Freezing one spin at a time: a lower bound for a C₁₅H₁₃ cation with two hexagons in the Hubbard model

The neutral parent is C₁₅H₁₃, with the SMILES [CH2]C=C(c1ccccc1)c1ccccc1. Its 15 carbons, numbered in that order, have one π orbital each, and the 16 bonds are 1–2–…–9, 10–11–12–13–14–15, 3–10, 4–9 and 10–15. The Hamiltonian is H = −t Σ hᵢⱼ + U Σ nᵢ↑nᵢ↓, where hᵢⱼ = Σσ (c†ᵢσ cⱼσ + h.c.) hops along a bond. Here t = 1 and U = 2, so energies are in units of t.

We bound E₀, the lowest energy of this finite lattice model with 14 π electrons, from below using only 15×15 matrices.

Bounds are rounded outwards (lower ones down, upper ones up), unless marked “about”. Gaps and percentages come from the printed numbers.

The Hückel levels are ±2.327, ±2, ±1.608, ±1 (four times) and 0, so 14 free electrons close a shell below a gap of 1.000. Minimizing the one-body part and the interaction separately gives about −19.87. From above, the best determinant found gives −13.293 and a matrix-product state of bond dimension 200 gives E₀ ≤ −14.271, a correlation energy of 0.978.

Every multiplet has a state with seven electrons of each spin. Write H = H↑ + H↓, where H↑ has the up spins' one-body terms and half of the interaction. The down electrons don't move in H↑ (a Falicov–Kimball model), so its minimum is found by freezing them on seven atoms, raising those by 1, and filling the lowest seven levels. H↓ has the same minimum. There are 6,435 patterns, in 1,222 symmetry classes, and all were bounded in interval arithmetic in 0.1 s. These are the lowest eight and the highest two. A bond is cut if just one of its ends holds a frozen electron.

frozen on | equivalent patterns | bonds cut | moving electrons there | energy ≥
{1, 3, 5, 7, 9, 11, 15} | 2 | 14 | 1.93 | −7.4802
{1, 3, 5, 7, 9, 11, 13} | 4 | 14 | 1.94 | −7.4752
{1, 3, 5, 7, 9, 12, 14} | 2 | 14 | 1.96 | −7.4358
{1, 5, 7, 9, 11, 13, 15} | 1 | 13 | 1.93 | −7.4335
{1, 3, 5, 7, 9, 11, 14} | 4 | 14 | 2.02 | −7.4141
{1, 3, 5, 7, 9, 10, 12} | 4 | 13 | 1.99 | −7.4096
{3, 5, 7, 9, 11, 13, 15} | 1 | 15 | 1.99 | −7.4066
{1, 3, 5, 7, 9, 11, 12} | 4 | 12 | 2.04 | −7.3941
{3, 4, 5, 6, 7, 8, 9} | 2 | 2 | 3.03 | −6.7959
{4, 5, 6, 7, 8, 9, 10} | 2 | 4 | 2.82 | −6.7856

With {1, 3, 5, 7, 9, 11, 15} frozen, the filled levels are −1.920, −1.671, −1.287, −0.748 and −0.618 (three times), and the next is 0.861. Before rounding, the filled levels add up to the table's first energy, so E₀ ≥ 2×(−7.4802) = −14.9604. That closes 88% of the distance from −19.87 to the upper bound and leaves 70% of the correlation energy.

Nothing yet makes the frozen and the moving electrons share one density, as the two spins do at Sᶻ = 0 in any multiplet. Adding Σ wᵢ(nᵢ↑ − nᵢ↓) to H↑ and subtracting it from H↓ leaves H unchanged, and keeps the halves mirror images. A moving electron now pays wᵢ and a frozen one −wᵢ. The table gives mean densities per spin and atom for the pattern above, each rounded on its own, and tuned values of w, with w₁ = 0.

equivalent atoms | frozen | moving | trial state | w
1 | 1 | 0.21 | 0.42 | 0
2 | 0 | 0.68 | 0.47 | 0.1
3 | 1 | 0.27 | 0.38 | 0.04
4, 10 | 0 | 0.65 | 0.48 | 0.12
5, 9, 11, 15 | 1 | 0.29 | 0.47 | 0.08
6, 8, 12, 14 | 0 | 0.65 | 0.49 | 0.1
7, 13 | 1/2 | 0.39 | 0.47 | 0.08

lowest patterns now | bonds cut | filled levels' sum ≥ | Σw over the pattern | energy ≥
{3, 5, 7, 9, 10, 12, 14} | 14 | −6.7004 | 0.6 | −7.3004
{2, 5, 7, 9, 10, 12, 14} | 15 | −6.6403 | 0.66 | −7.3003
{1, 4, 6, 8, 10, 12, 14} | 15 | −6.6600 | 0.64 | −7.3000
{2, 5, 7, 9, 11, 13, 15} | 14 | −6.7165 | 0.58 | −7.2965
{2, 3, 5, 7, 9, 12, 14} | 13 | −6.7164 | 0.58 | −7.2964
{3, 5, 7, 9, 11, 13, 15} | 15 | −6.7753 | 0.52 | −7.2953

So E₀ ≥ 2×(−7.3004) = −14.6008, and the gap shrinks by 52%, to 34% of the correlation energy. For other U and electron numbers N the same steps give:

U | N | a lowest pattern at w = 0 | bonds cut | E₀ ≥ | with tuned w | E₀ ≤ (determinant)
−4 | 14 | {2, 4, 6, 8, 10, 12, 14} | 16 | −38.639 | −38.277 | −35.444
0.5 | 14 | {1, 3, 5, 7, 9, 11, 15} | 14 | −18.429 | −18.324 | −18.222
4 | 14 | {1, 3, 5, 7, 9, 11, 15} | 14 | −11.891 | −11.434 | −8.324
8 | 14 | {1, 5, 7, 9, 11, 13, 15} | 13 | −8.726 | −8.285 | −4.974
16 | 14 | {1, 5, 7, 9, 11, 13, 15} | 13 | −6.367 | −5.966 | −3.361
2 | 12 | {1, 3, 5, 6, 8, 9} | 8 | −15.143 | −14.831 | −13.303
2 | 16 | {2, 4, 6, 7, 8, 10, 12, 14} | 14 | −12.961 | −12.601 | −11.293